The transverse-field Ising model on an 8-site fragment of the face-centred cubic lattice, at Γ = 4

With Pauli matrices on 8 sites, H = C − Γ Σ Xᵢ and C = Σ J ZᵢZⱼ over 10 bonds:
J = 1 on 1–2, 1–3, 1–5, 2–4, 2–6, 3–4, 3–5, 4–6, 5–7, 6–8
Bound the lowest energy E₀.

Bounds are rounded outwards (lower ones down, upper ones up), and the values g(b) are rounded down before they are summed. Errors come from the printed bounds.

C is least, −6, in 10 configurations, such as {2,3,5,6} down, which frustrates 2–6, 3–5. So −6 − 8×4 = −38 ≤ E₀ ≤ −32, the energy with every X = 1. Give each site half of its bonds' energy, of size at most ½Σ|J|. Xᵢ anticommutes with that, so E₀ ≥ −2×√(4² + 0.5²) − 6×√(4² + 1.5²) ≥ −33.695.

No off-diagonal element is positive, so E₀ ≥ min Hψ/ψ over configurations, for any ψ > 0 (Barta). Take ψ = r^(C/2) with r = 0.89. If flipping site i raises C by 2bᵢ, then Hψ/ψ = Σ g(bᵢ) with g(b) = −b/2 − 4×0.89ᵇ, which is at least −4.32 at b = 3, −4.06 at 1, −3.995 at −1, −4.175 at −3. The worst configuration at each value of C:
C | configurations | down spins of the worst | Hψ/ψ
−6 | 10 | {2,3,5,6} | 2g(3) + 6g(1) ≥ −33
−4 | 36 | {2,3,5} | 2g(3) + 4g(1) + 2g(−1) ≥ −32.87
−2 | 56 | {2,3} | 2g(3) + 2g(1) + 4g(−1) ≥ −32.74
0 | 60 | {1,2,3,5,6} | g(3) + 3g(1) + 3g(−1) + g(−3) ≥ −32.66
2 | 52 | {1,7} | g(3) + 2g(1) + 3g(−1) + 2g(−3) ≥ −32.775
4 | 28 | {5} | g(3) + g(1) + 3g(−1) + 3g(−3) ≥ −32.89
6 | 8 | {1…6} | 2g(1) + 2g(−1) + 4g(−3) ≥ −32.81
8 | 4 | {7} | g(1) + 2g(−1) + 5g(−3) ≥ −32.925
10 | 2 | {} | 2g(−1) + 6g(−3) ≥ −33.04
So Barta's bound is E₀ ≥ −33.04.

The eigenvector certifies −32.58688 ≤ E₀ ≤ −32.58687. It has mean X ≈ 0.98, and weight ≈ 0.078 on the 10 minima of C. Optimized Barta and Rayleigh bounds, with sizes counted after symmetry, and errors from that upper end relative to the 0.58687 that it gains below −32:
  log ψ ∝ C (1 parameter): −33.009 (72%) and −32.5836 (0.56%)
  a weight per bond (4 parameters): −32.867 (48%) and −32.5842 (0.45%)
  + ZᵢZⱼ at distance 2 (7 parameters): −32.617 (5.1%) and −32.58685 (<0.01%)
  + all ZᵢZⱼ (11 parameters): −32.604 (2.9%) and −32.58686 (<0.01%)
  + any function of each bᵢ (13 parameters): −32.5895 (0.45%) and −32.58687 (<0.01%)
Minimizing ⟨H⟩ subject only to ⟨O†O⟩ ≥ 0 needs no enumeration. It gives −32.5942 (1.2%; 36 moments) with O spanned by 1 and single Paulis, −32.5942 (1.2%; 64 moments) with bond ZZ too and −32.58689 (<0.01%; 297 moments, 0.2 s) with all bond strings.

The two simple lower bounds at other fields, each retuned, with wC shared out among the sites and the rest bounded by C's minimum:
Γ | w | anticommutation ≥ | r | Barta ≥ | E₀ ≤
0.25 | 0.15 | −7.65 | 0.46 | −6.74 | −6.34
1 | 0.55 | −12.56 | 0.694 | −10.84 | −10.03
3 | 1 | −26.21 | 0.86 | −25.30 | −24.76
10 | 1 | −80.70 | 0.9525 | −80.44 | −80.24